Ground-state positivity for seven Pauli strings on four qubits

Each site has a spin ½ with Pauli matrices X, Y, Z, and a string is a product of these. Without a trial state, bound ⟨O⟩ from below in every ground state, for
  (a) H = −X₁ + X₂X₄ + X₃X₄ − Z₃Z₄ + Z₁X₂X₃ + X₁Z₂Z₄ + X₂X₃Y₄
    O = Z₃Z₄
  (b) H = −X₁ + X₂X₄ + X₃X₄ + Z₃Z₄ + Z₁X₂X₃ + X₁Z₂Z₄ + X₂X₃Y₄
    O = −X₃X₄
  (c) H = −2X₁ + 3X₂X₄ − 2X₃X₄ + 3Z₃Z₄ + 4Z₁X₂X₃ + 2X₁Z₂Z₄ + 3X₂X₃Y₄
    O = −X₁Z₂Z₄

Lower bounds are rounded down. Percentages come from the rounded numbers as printed.

(a) No operator A can lower a ground state's energy E₀, so ⟨A†[H, A]⟩ = ⟨A†(H − E₀)A⟩ ≥ 0. Write Re for the Hermitian part. Squares have nonnegative means in any state. Take
  A₁ = 2X₃ + iY₃Z₄
    [H, A₁] = 2X₂Y₃Y₄ − 4iY₃Z₄ − 2X₃ − 2Z₁X₂Z₃Z₄
    Re(A₁†[H, A₁]) = −8 − 2X₂X₄ + 10Z₃Z₄ − 2Z₁X₂X₃
  A₂ = 9 − 4Z₃Z₄ + 4X₂X₄ + 4Z₁X₂X₃
    A₂² = 129 − 72Z₃Z₄ + 72X₂X₄ + 72Z₁X₂X₃ + 32Z₁X₃X₄
Let W = 36Re(A₁†[H, A₁]) + A₂², and compare it with O term by term:
operator | coefficient in W | in 288·O
Z₃Z₄ | 36·10 − 72 = 288 | 288
X₂X₄ | 36·(−2) + 72 = 0 | 0
Z₁X₂X₃ | 36·(−2) + 72 = 0 | 0
Z₁X₃X₄ | 32 | 0
1 | 36·(−8) + 129 = −159 | 0
So 288·O = W + 159 − 32Z₁X₃X₄. As ⟨W⟩ ≥ 0 and no string's mean exceeds 1 in size, ⟨O⟩ ≥ (159 − 32)/288 = 127/288 ≥ 0.4409.

Numerically (uncertified) the mean is 0.758, of which the bound proves 58%.

(b) A commutator with H has mean 0 in any eigenstate. Take
  A₁ = 2X₁Z₂Z₄ + iX₁Z₂X₃Y₄
    [H, A₁] = −4iX₁Z₂X₃Y₄ − 2X₁Z₂Z₄ + 2X₃X₄ + 2X₁Y₂
    Re(A₁†[H, A₁]) = −8 − 10X₃X₄ − 2X₁Z₂Z₄ − 2X₂X₃Y₄
  A₂ = X₃Z₄ − 2iX₁Y₂X₃X₄
    [H, A₂] = −2iX₂X₃Y₄ + 4X₁Z₂X₃ − 2iY₄ + 2iY₃ + 2iX₂X₄
    Re(A₂†[H, A₂]) = −10X₂X₄ + 8X₁Z₂Z₄ − 2X₃X₄ − 2Z₃Z₄ − 2X₂X₃Y₄
  A₃ = 5 + 2X₂X₄ + 6X₂X₃Y₄ + 3iX₁Z₂X₃Y₄
    A₃†A₃ = 74 + 20X₂X₄ + 60X₂X₃Y₄ + 36X₁Y₂
  i[H, X₁Z₂X₃Y₄]/2 = −X₁Z₂Z₄ + X₃X₄ + X₁Y₂, whose mean is 0
Let W = 28Re(A₁†[H, A₁]) + 2Re(A₂†[H, A₂]) + A₃†A₃ − 36(i[H, X₁Z₂X₃Y₄]/2):
operator | in W | in 320·O
X₃X₄ | 28·(−10) + 2·(−2) − 36 = −320 | −320
X₁Z₂Z₄ | 28·(−2) + 2·8 − 36·(−1) = −4 | 0
X₂X₃Y₄ | 28·(−2) + 2·(−2) + 60 = 0 | 0
X₂X₄ | 2·(−10) + 20 = 0 | 0
Z₃Z₄ | 2·(−2) = −4 | 0
X₁Y₂ | 36 − 36 = 0 | 0
1 | 28·(−8) + 74 = −150 | 0
So 320·O = W + 150 + 4X₁Z₂Z₄ + 4Z₃Z₄. Thus ⟨O⟩ ≥ (150 − 4 − 4)/320 = 71/160 ≥ 0.4437.

Numerically the mean is 0.495, of which the bound proves 90%.

(c) Take
  A₁ = 10X₂ − 7iX₁Y₂Z₄ − X₂X₃X₄
    [H, A₁] = 28X₁Y₂X₃Y₄ − 28X₂ + 40iX₁Y₂Z₄ + 6iZ₄
    Re(A₁†[H, A₁]) = −560 + 224X₃X₄ − 568X₁Z₂Z₄ − 6X₂X₃Y₄ − 42X₁Y₂
  A₂ = 5X₃X₄ − 3iX₁Z₂X₃Y₄ + iX₂Z₄
    [H, A₂] = 6Y₄ − 12X₁Z₂Z₄ − 4X₂X₃Y₄ + 20iX₁Z₂X₃Y₄ − 18X₃X₄ − 22X₁Y₂ − 30iX₂Z₄
    Re(A₂†[H, A₂]) = −180 − 6X₂X₄ + 40X₃X₄ − 176X₁Z₂Z₄ − 220X₁Y₂X₃X₄ − 234X₂X₃Y₄ + 24X₁Y₂
  A₃ = 6 + 9X₁Z₂Z₄ + 2X₂X₃Y₄ − 6iX₁Z₂X₃Y₄ + 3X₁Y₂X₃X₄
    A₃†A₃ = 166 + 120X₁Z₂Z₄ + 78X₂X₃Y₄ + 72X₁Y₂X₃X₄ − 108X₃X₄ − 24X₁Y₂
  i[H, X₁Z₂X₃Y₄]/2 = 2X₁Z₂Z₄ + 2X₃X₄ + 3X₁Y₂, whose mean is 0
Let W = Re(A₁†[H, A₁]) + Re(A₂†[H, A₂]) + 3A₃†A₃ + 30(i[H, X₁Z₂X₃Y₄]/2):
operator | in W | in 324·O
X₁Z₂Z₄ | −568 − 176 + 3·120 + 30·2 = −324 | −324
X₃X₄ | 224 + 40 + 3·(−108) + 30·2 = 0 | 0
X₂X₃Y₄ | −6 − 234 + 3·78 = −6 | 0
X₁Y₂ | −42 + 24 + 3·(−24) + 30·3 = 0 | 0
X₂X₄ | −6 | 0
X₁Y₂X₃X₄ | −220 + 3·72 = −4 | 0
1 | −560 − 180 + 3·166 = −242 | 0
So 324·O = W + 242 + 6X₂X₃Y₄ + 6X₂X₄ + 4X₁Y₂X₃X₄. Thus ⟨O⟩ ≥ (242 − 6 − 6 − 4)/324 = 113/162 ≥ 0.6975.

Numerically the mean is 0.880, of which the bound proves 79%.